Nucleation of superconductivity in a film in a reversing magnetic field

The linearized Ginzburg–Landau operator H = −∂²/∂x² + (−i∂/∂y − A(x))² + V(x) acts in the continuum strip, with ∂ψ/∂x = 0 at x = 0 and ∂ψ/∂x = −½ψ at x = 4.5. The field B = A′ is 2 for 0 < x < 2, −2 for 2 < x < 2.5 and 1 for 2.5 < x < 4.5, and A(0) = 0. V is 0.5 for 0 < x < 2 and −0.5 for 2 < x < 2.5, and otherwise 0. Enclose E, the bottom of the spectrum.

Bounds are rounded outwards (lower ones down, upper ones up), and the parabolas' minima are rounded down. Gaps come from the printed numbers.

Here A = 2x, −2x + 8 and x + 0.5 in turn. For ψ = e^(iky)f(x), the potential for f is (A − k)² + V, with lowest level E(k).

From above, take f = −6 + 7x − x² on 1 < x < 4.5, and 0 elsewhere.
x | ∫f² | ∫f′² | ∫Af² | ∫A²f²
1 to 2 | 181/30 | 49/3 | 209/10 | 2568/35
2 to 2.5 | 2629/240 | 19/6 | 36341/960 | 442541/3360
2.5 to 4.5 | 8423/120 | 8/3 | 8423/30 | 961291/840
The best k is ⟨A⟩ ≈ 3.89453, with energy 0.2543 + 15.4793 − 15.1674 + 0.1299 (the last from V and the boundary), so E ≤ 0.697.

A ranges from 0 to 5, and beyond those k the potential only rises. In between, E(k) − k² is a minimum of functions linear in k, so it's concave and lies above its chords. Fine step potentials bound E(k) at each node:
k | E(k) ≥ | parabola below E back to the last node (rounded) | its minimum
0 | 2.499 | – | –
1.8 | 1.828 | k² − 2.1728k + 2.4990 | 1.318 at 1.09
3 | 0.903 | k² − 5.57083k + 8.61550 | 0.856 at 2.79
3.6 | 0.615 | k² − 7.0800k + 13.1430 | 0.611 at 3.54
3.73 | 0.609 | k² − 7.3762k + 14.2092 | 0.607 at 3.69
3.9 | 0.628 | k² − 7.5182k + 14.7391 | 0.608 at 3.76
4.1 | 0.683 | k² − 7.7250k + 15.5455 | 0.628 at 3.9
5 | 1.426 | k² − 8.2744k + 17.7982 | 0.681 at 4.14
The weakest stretch, 3.6 to 3.73, gives E ≥ 0.607.

Finite elements at k = 3.705 give E ≤ 0.60928. Adding nodes where the bound is weakest, with each E(k) bounded to five places:
nodes | weakest k | lower | gap/max abs(B) | seconds
2 | 2.61 | −4.3 | 2.5 | 0.1
4 | 3.87 | 0.14 | 0.23 | 0.2
7 | 3.73 | 0.598 | 0.0056 | 0.3
11 | 3.68 | 0.60915 | 6.5e-5 | 0.4
With 11 nodes, the parabolas stay above the unrounded upper bound outside [3.6, 3.73], so any minimizing k lies there.

At k = 3.705, ⟨x⟩ ≈ 2.95, ⟨(A − k)²⟩ ≈ 0.283 and E″ ≈ 1.0, and the regions hold 0.1160, 0.1792 and 0.7048 of the state (uncertified).